A one-dimensional mixture of two Bose gases and one Fermi gas with contact repulsion

Spinless particles fill an infinite line, with ħ = 1, total density 1 and pair potentials λc δ(x − x′). We bound the ground-state energy per particle, E, at λ = 0.02, 0.2, 0.5 and 2.

Species | Density | Mass | c with A | c with B | c with C
A (boson) | 0.4 | 1 | 3 | 2 | 0
B (boson) | 0.1 | 1 | 2 | 3 | 3
C (fermion) | 0.5 | 5 | 0 | 3 | –

Bounds on E and e(γ) are rounded outwards (lower ones down, upper ones up). Gaps come from the printed numbers.

A Lieb–Liniger gas of density n, inverse mass μ and coupling g has the energy density μn³e(γ)/2, with γ = g/(μn). Here e rises from γ at weak coupling to π²/3, and is enclosed from its integral equation, at the unrounded γ. The lowest state of any symmetry is bosonic, so this is a lower bound for any set of species that share μ and g. Split H into such pieces, where the μ's of those that hold a species add to at most its 1/mass, and the g's of those that hold a pair to at most its λc. The pieces' energies add to a lower bound. Like fermions never meet, so their coupling counts as ∞.

λ | Piece | n | μ | g | γ | e(γ) ≥ | Energy
0.02 | AB | 0.5 | 0.71 | 0.04 | 0.113 | 0.097445 | 0.004324
0.02 | BC | 0.6 | 0.0024 | 0.02 | 13.9 | 2.5264 | 0.000655
0.02 | A | 0.4 | 0.29 | 0.02 | 0.172 | 0.14395 | 0.001336
0.02 | C | 0.5 | 0.1976 | ∞ | ∞ | 3.2898 | 0.040629
So E ≥ 0.04694. Unused coupling: BC 0.04.
0.2 | AB | 0.5 | 0.73 | 0.4 | 1.10 | 0.6852 | 0.03126
0.2 | BC | 0.6 | 0.024 | 0.2 | 13.9 | 2.526 | 0.00655
0.2 | A | 0.4 | 0.27 | 0.2 | 1.85 | 0.9976 | 0.00862
0.2 | C | 0.5 | 0.176 | ∞ | ∞ | 3.289 | 0.03618
So E ≥ 0.0826. Unused coupling: BC 0.4.
0.5 | AB | 0.5 | 0.75 | 1 | 2.67 | 1.2606 | 0.05909
0.5 | BC | 0.6 | 0.06 | 0.5 | 13.9 | 2.5264 | 0.01637
0.5 | A | 0.4 | 0.25 | 0.5 | 5.00 | 1.7688 | 0.01415
0.5 | C | 0.5 | 0.14 | ∞ | ∞ | 3.2898 | 0.02879
So E ≥ 0.1184. Unused coupling: BC 1.
2 | AB | 0.5 | 0.8 | 4 | 10.0 | 2.3107 | 0.11554
2 | BC | 0.6 | 0.196 | 2 | 17.0 | 2.6417 | 0.05592
2 | A | 0.4 | 0.2 | 2 | 25.0 | 2.8235 | 0.01807
2 | C | 0.5 | 0.004 | ∞ | ∞ | 3.2898 | 0.00082
So E ≥ 0.1903. Unused coupling: BC 4.

From above, a group of species shares one Lieb–Liniger wavefunction, with μ averaged over its particles and g over its pairs. Groups that overlap are independent, and add the mean field λc n n′ for each two of their species. Separate domains divide the line; n is then the density inside one, and its energy is weighted by its share.

λ | Group | Domain (share) | n | μ | g | γ | e(γ) ≤ | Energy
0.02 | AB | 1 (1) | 0.5 | 1 | 0.0536 | 0.107 | 0.093052 | 0.005816
0.02 | C | 1 (1) | 0.5 | 0.2 | ∞ | ∞ | 3.2899 | 0.041124
Mean field adds 0.003000, so E ≤ 0.04994.
0.2 | A | 1 (0.88) | 5/11 | 1 | 0.6 | 1.32 | 0.7867 | 0.03251
0.2 | C | 1 (0.88) | 25/44 | 0.2 | ∞ | ∞ | 3.290 | 0.05311
0.2 | B | 2 (0.12) | 5/6 | 1 | 0.6 | 0.720 | 0.4939 | 0.01715
So E ≤ 0.1028.
0.5 | A | 1 (0.85) | 8/17 | 1 | 1.5 | 3.19 | 1.401 | 0.06205
0.5 | C | 1 (0.85) | 10/17 | 0.2 | ∞ | ∞ | 3.290 | 0.05692
0.5 | B | 2 (0.15) | 2/3 | 1 | 1.5 | 2.25 | 1.135 | 0.02522
So E ≤ 0.1442.
2 | A | 1 (0.83) | 40/83 | 1 | 6 | 12.5 | 2.459 | 0.11422
2 | C | 1 (0.83) | 50/83 | 0.2 | ∞ | ∞ | 3.290 | 0.05970
2 | B | 2 (0.17) | 10/17 | 1 | 6 | 10.2 | 2.325 | 0.04022
So E ≤ 0.2142.

Method | λ = 0.02 | λ = 0.2 | λ = 0.5 | λ = 2
E ≥, pieces of one species (0.02 s per λ) | 0.04539 | 0.0696 | 0.0914 | 0.1249
E ≥, pieces of up to two species (0.04 s) | 0.04694 | 0.0826 | 0.1184 | 0.1903
E ≥, pieces of up to three species (0.05 s) | 0.04694 | 0.0826 | 0.1184 | 0.1903
E ≤, all independent | 0.05000 | 0.1157 | 0.2065 | 0.5850
E ≤, one group | 0.98697 | 0.9870 | 0.9870 | 0.9870
E ≤, all apart | 0.09929 | 0.2524 | 0.3795 | 0.6120
E ≤, best grouping | 0.04994 | 0.1028 | 0.1442 | 0.2142
best gap/upper bound | 6.0% | 20% | 18% | 11%